The occupation of 5π in cyanogen iodide from energy bounds alone

Cyanogen iodide, ICN, is linear, in the order I–C–N along z. It has I–C = 2.01 Å and C–N = 1.16 Å. Ĥ is the Coulomb Hamiltonian of 10 electrons (28 more are frozen) in 8 orbitals: 9σ² 3π⁴ 4π⁴ of Hartree–Fock (RHF) in def2-TZVP (whose core potential replaces a further 28 electrons, not counted in the labels), and the span of their 3 most occupied MP2 natural virtuals. Its rounded integrals define a finite-basis problem, not the continuum one. Energies are in mEh, with totals counted from E(RHF) = −388.981 Eh. The Fock levels are 9σ −563, 3π −521, 4π −413, 5π 296 and 10σ 703. Percentages are uncertified weights of vectors in excitations i → a of the RHF determinant (only the largest are listed).

ψ is the lowest of 326 ¹A₁ states (in C₂v), and A is the occupation of 5π, the number of electrons in that shell. Operators are projected on these states. Enclose ⟨A⟩ in ψ from the concavity of the lowest energy of Ĥ + λA, using a sharp floor under the second level and these trial states, found anew at each λ in fixed orbitals: Ritz vectors in the Hartree–Fock determinant's Krylov spaces. Bounds are rounded outwards. Widths are taken from the printed bounds; other table entries, intermediate steps and diagnostics use unrounded values.

As exceptions, the worked example's bounds on ⟨A⟩, its δ, each λ* and ratios quoted in the text come from the printed numbers. The Ritz bound U is rounded up, and Temple's L down.

The RHF value is 0. A's spectrum lies between A₋ = 0 and A₊ = 4. With ψ as a trial state, the lowest ¹A₁ level of Ĥ + λA obeys E₀(λ) ≤ E₀(0) + λ⟨A⟩. So ⟨A⟩ is enclosed by a Ritz bound U ≥ E₀(0) and Temple's L = E − σ²/(β − E) ≤ E₀(±λ), where E and σ are a trial state's mean energy and spread. β is the second level (at λ = 0, 49% 4π → 5π) rounded down, and is proved by an untimed Cholesky factorization after lifting the lowest state. λ is in mEh.

Krylov 4 (4 functions) has U = −97.31. At λ = 100, L = −87.191 − 22.351²/(407 + 87.191) ≈ −88.21, so ⟨A⟩ ≥ (−88.21 + 97.31)/100 ≈ 0.091. At λ = −100, L = −110.867 − 38.186²/(201 + 110.867) ≈ −115.55, so ⟨A⟩ ≤ (−97.31 + 115.55)/100 ≈ 0.183.
λ | E | σ | β | L | ⟨A⟩
−500 | −306.27 | 279 | −381 | none | –
−200 | −130.13 | 55.6 | 96 | −143.82 | ≤ 0.233
−100 | −110.87 | 38.2 | 201 | −115.55 | ≤ 0.183
−50 | −103.56 | 32.7 | 253 | −106.55 | ≤ 0.185
−20 | −99.70 | 30.0 | 284 | −102.05 | ≤ 0.237
0 | −97.32 | 28.4 | 305 | −99.33 | –
20 | −95.07 | 27.0 | 325 | −96.81 | ≥ 0.025
50 | −91.92 | 25.1 | 356 | −93.32 | ≥ 0.079
100 | −87.19 | 22.4 | 407 | −88.21 | ≥ 0.091
200 | −79.29 | 18.1 | 509 | −79.85 | ≥ 0.087
500 | −63.22 | 11.2 | 813 | −63.37 | ≥ 0.067

Summed over excited states, the uncertified curvature −E₀″(0) is χ = 2×0.144²/667 (46% 3π 4π → 5π²) + 2×0.138²/1120 (39% 4π² → 5π²) + 2×0.317²/1281 (52% 3π² → 5π²) + 2×0.192²/1704 (38% 9σ 3π → 5π 10σ) + … ≈ 0.000371. If the uncertainty δ = U − L(0) = 2.02 and χ stayed constant, ±λ would give a width of 2δ/λ + χλ, which is least, 0.077, at λ* = √(4.04/0.000371) ≈ 100. Of the actual 0.092, rounding aside, about 47% comes from the errors of L, 42% from curvature and the rest from the error of U. Upper bounds E cannot replace L: doing so at λ = ±10 would claim [0.1141, 0.1175], and miss the true 0.1195.

For each trial space, trying round λ in a range set by λ*, the excitation gap and A's spread, and with the width in units of 0.120, the distance from RHF's 0 to the uncertified true 0.120:
trial | dimension | ms each | δ | λ* | best λ tried | lower | upper | width
RHF | 1 | <0.1 | 520 | 1700 | 2000, −100 | A₋ | A₊ | 33
Krylov 2 | 2 | 0.4 | 54 | 540 | 1000, −200 | 0.03 | 0.99 | 8.0
Krylov 4 | 4 | 0.7 | 2.0 | 100 | ±100 | 0.091 | 0.183 | 0.77
Krylov 6 | 6 | 0.9 | 0.34 | 43 | ±50 | 0.106 | 0.142 | 0.30
Krylov 8 | 8 | 1 | 0.018 | 9.9 | ±10 | 0.1161 | 0.1235 | 0.062
Krylov 12 | 12 | 2 | 0.00011 | 0.77 | ±1 | 0.11922 | 0.11981 | 0.0049

From Krylov 4 to Krylov 12, δ shrinks 18000-fold and the width 160-fold. The largest changes of occupation from RHF are 9σ −0.015, 3π −0.086, 4π −0.031, 5π +0.120 and 10σ +0.012 (uncertified).

Varying C–N, with new orbitals but λ kept near its best value above, Krylov 12 gives:
C–N | RHF value | β − U | δ | λ | lower | upper
1.16 Å | 0 | 403 | 0.00011 | ±1 | 0.11922 | 0.11981
1.40 Å | 0 | 277 | 0.0034 | ±2 | 0.2045 | 0.2098
1.60 Å | 0 | 214 | 0.027 | ±5 | 0.300 | 0.321
1.90 Å | 0 | 146 | 0.31 | ±5 | 0.39 | 0.55

So ⟨A⟩ rises at each step from 1.16 Å to 1.90 Å.